Ground state of 18 particles with the Yukawa repulsion exp(−2r)/r on a spherical cap

18 identical classical particles lie on the part z ≥ −1/2 of the sphere ρ² + z² = 1 (ρ is the distance from the z axis). Each of the 153 pairs adds v = exp(−2r)/r, with r the straight-line distance. Enclose the lowest energy E₀ over all configurations.

Bounds, including the cost of any other n, are rounded outwards (lower ones down, upper ones up). Gaps come from the printed bounds, and shares of the gap are rounded so that they add up.

The tangent in r² at r = 1.46 gives v ≥ 0.10934 − 0.033968r² (rounded outwards). All points lie in a ball of squared radius 1, so Σ_pairs r² ≤ 324, and E₀ ≥ 5.72. A regular 18-gon at ρ = 1 has the distances 0.347, 0.684, 1, 1.286, 1.532, 1.732, 1.879, 1.97, 2. Unrounded, they give v = 1.44, 0.372, 0.135, 0.0595, 0.0305, 0.0181, 0.0124, 0.00988, 0.00916, so E₀ ≤ 37.5.

The best of 600 numerical descents (point group Cs), with its particles grouped by place on the meridian, and with distances and energies from the unrounded positions:
particles | ρ | z | azimuths φ (°) | nearest r | Σv within
4 | 0.553 | 0.834 | 40 129 218 309 | 0.776 | 1.272
7 | 0.96 to 0.98 | 0.19 to 0.27 | 0 52 102 156 206 258 309 | 0.78 to 0.84 | 1.827
7 | 0.866 | −0.5 | 26 78 129 180 233 283 336 | 0.74 to 0.75 | 2.560
Pairs between rows add 2.982 (1 with 2), 0.686 (1 with 3), 4.026 (2 with 3). The total, verified and rounded up, gives E₀ ≤ 13.353.

Let K(x, x′) = Σ_m K_m(s, s′) cos m(φ − φ′), s being the place on the meridian. If each K_m is a positive semidefinite form in a few functions of s, then Σ_ij K, with i = j included, is a sum of squares. Subtracting it and sharing the one-body terms among the pairs gives E₀ ≥ 153 min [v − 2K(x, x′) + W(x) + W(x′)] with W = −K(x, x)/17. With functions adapted to the trial configuration above, a semidefinite program picks K at sampled positions, and the minimum is then bounded rigorously on small cells that cover all positions. Its dual, the relaxed optimum, is a pair distribution that no configuration need have. The table gives its (uncertified) particle count and mean z in zones cut midway between the rows above. Gaps are relative to 18a|v′(a)| = 12.6, with a = 0.775 the median nearest distance.
functions for m = 0, 1, … | relaxed optimum | lower bound | gap | seconds
4 2 1 1 | 7.31 at 0.64, 0.32 at 0.43, 10.37 at −0.5 | 8.43 | 39% | 4.5
5 3 2 2 1 | 5.39 at 0.75, 4.07 at 0.21, 8.54 at −0.48 | 11.48 | 15% | 4.9
6 5 4 4 3 2 1 | 3.95 at 0.82, 6.76 at 0.25, 7.29 at −0.5 | 13.230 | 0.98% | 5.3
9 7 6 6 5 4 4 3 2 1 | 3.88 at 0.84, 7.11 at 0.24, 7.01 at −0.5 | 13.332 | 0.17% | 8.1
11 10 9 8 8 7 7 6 5 4 3 3 2 1 | 3.94 at 0.83, 7.06 at 0.23, 7 at −0.5 | 13.339 | 0.11% | 13

A harmonic costs nothing on a thin ring where its own sum vanishes. On the trial's first row of 7, the unrounded angles give Σ_ij cos m(φ − φ′) = 0.0009, 6×10⁻⁵, 0.02, 0.04, 0.0002, 0.03, 48.68, 0.06, 0.002, 0.26, 0.27, 0.0002, 0.12 for m = 1 to 13. Of the best kernel's gap of 0.014 (with shares from unrounded values), 27% is the trial's Σ_ij K, led by m = 3 (12%), m = 4 (6%) and m = 8 (4%). Passing from sampled positions to whole cells loses 49%, and the rest is pairs above the minimum.

The number n of particles with z > cos(7π/24) ≈ 0.609 is 4 in the trial and 3.94 in the best kernel's relaxed optimum. Once n is fixed, pairs with two, one or no particles there can have separate minima. For n = 4 a new kernel gives 6 × 0.092565 + 56 × 0.088066 + 91 × 0.0863 ≥ 13.340. One more kernel is made for n = 0 to 3 together and one for n = 5 to 18 together (39 s in all), and each n takes the best bound from any kernel, the earlier ones included:
n | E, at least
0 to 1 | 13.493
2 | 13.450
3 | 13.385
4 | 13.340
5 | 13.393
6 | 13.463
7 to 18 | 13.528
Every ground state thus has n = 4, and any other n costs at least 0.032 more. In all, 13.340 ≤ E₀ ≤ 13.353, a gap of 0.10% against the tangent's 61%.